⁸¹Zr in the p1/2–g9/2 shell model with a Gaussian force, spin 5/2

⁸¹Zr is modelled as two protons and three neutrons outside an inert ⁷⁶Sr core, in the finite basis of the orbits 1p1/2 and 0g9/2 at ε = 0 and 0.9 MeV. They interact only through the force v exp(−r₁₂²/(0.6 b)²), for oscillator orbitals of length b, with v = −72, −48, 0 and 0 MeV in triplet-even, singlet-even, triplet-odd and singlet-odd states. Bound E, the lowest of the 80 levels with spin I = 5/2 and either parity.

Bounds are rounded outwards (lower ones down, upper ones up). Gaps come from the printed numbers.

Diagonal elements of the interaction V, in MeV:
p1/2–p1/2, J = 0, 1: −0.52, −1.00
p1/2–g9/2, J = 4, 5: −0.76, −0.47 (T = 0) and −0.01, −0.26 (T = 1)
g9/2–g9/2, J = 0…9: −1.23, −1.00, −0.38, −0.52, −0.20, −0.43, −0.13, −0.52, −0.09, −1.19
Between J = 0 pairs in p1/2, g9/2, V ≈ [−0.52, −0.41; −0.41, −1.23].

Average over all determinants of protons (p1/2)², neutrons (p1/2)² (g9/2)¹. Pair counts times means of the unrounded V, isospin 0 then 1, are 3·(−1.0035) + 3·(−0.5203) for p1/2–p1/2 and 1·(−0.6046) + 3·(−0.1428) for p1/2–g9/2. With Σε = 0.9, this centroid, taken without regard to spin, is −4.70.

H is the sum over 10 pairs of V + (ε₁ + ε₂)/4, whose lowest eigenvalues, with their (J, T), are at least −1.176 (1⁺, 0), −1.078 (0⁺, 1), −0.739 (9⁺, 0) and −0.540 (4⁻, 0). So E ≥ 10·(−1.176) ≥ −11.76. By Sasaki's bound one pair state holds at most (5 − 1)/2 = 2 pairs, so filling the multiplets gives E ≥ 6·(−1.176) + 4·(−1.078) ≥ −11.37.

Minimizing ⟨H⟩ over two-body density matrices that obey necessary conditions gives a lower bound. Coupled to good angular momentum, the matrix has 18 entries, with ⟨I²⟩ = 35/4 (which fixes the spin only on average) and ⟨T²⟩ ≥ 3/4. D, Q and G require ⟨O†O⟩ ≥ 0 for O = aa, a†a† and a†a, and T1 and T2 require ⟨O†O + OO†⟩ ≥ 0 for a†a†a† and a†a†a, in blocks labelled by the rank, parity and isospin of O. Where a row's optimum clearly violates a block not yet imposed, one is named.
conditions | blocks, largest size | E ≥ | gap | violated eigenvalue | time
D | 14, 2 | −9.96 | 467% | G(1⁺, 0): −0.74 | 10 ms
DQ | 28, 2 | −9.96 | 467% | G(1⁺, 0): −0.74 | 20 ms
DG | 38, 2 | −5.97 | 186% | T2(1/2⁻, 1/2): −0.073 | 20 ms
DQG | 52, 2 | −5.97 | 186% | T2(1/2⁻, 1/2): −0.073 | 30 ms
+T1 | 93, 5 | −5.97 | 186% | T2(1/2⁻, 1/2): −0.073 | 70 ms
+T2 | 140, 16 | −5.67 | 165% | – | 0.1 s
From above, diagonalization in the better parity sector (440 states, 60 ms) gives −3.33. So −5.67 ≤ E ≤ −3.33 MeV, with the lower bound from the +T2 row, whose own certificate isn't printed. Gaps to that upper bound are shares of 1.42 MeV, the depth of V's lowest eigenvalue.

In the trial state, the DQG certificate's squares make up its gap of 2.64 MeV (G 95%, D 5%). Of its 24 G blocks, these matter most. Listed, from unrounded values, are the lowest eigenvalue at the DQ optimum, the MeV lost if the block is dropped, its squares' value in the trial state, and the main transitions in its leading square.
block | eigenvalue | loss | value | transitions
(5⁻, 0) | −0.42 | 0.69 | 0.66 | 91% g9/2→p1/2, 9% p1/2→g9/2
(1⁺, 1) | −0.18 | 0.38 | 0.78 | 57% p1/2→p1/2, 43% g9/2→g9/2
(1⁺, 0) | −0.74 | 0.31 | 0.12 | 77% g9/2→g9/2, 23% p1/2→p1/2
(5⁺, 0) | −0.15 | 0.057 | 0.63 | 100% g9/2→g9/2
(3⁺, 0) | −0.10 | 0.028 | 0.26 | 100% g9/2→g9/2

The orbits' occupations (uncertified), and the number of pairs in the fullest J = 0 isotriplet:
optimum | p1/2 | g9/2 | pairs
DQ | 2.20 | 2.80 | 6.00
DQG | 3.07 | 1.93 | 2.39
+T1 | 3.07 | 1.93 | 2.39
+T2 | 3.42 | 1.58 | 2.67
diagonalization | 2.61 | 2.39 | 1.35

With ⟨H⟩ ≤ −3.33 added, the last rung proves that the lowest state has, on average, 0.12 to 3.84 nucleons in p1/2 and 1.16 to 4.88 in g9/2. So p1/2 holds at least 0.16 fewer than the 4 of simple filling.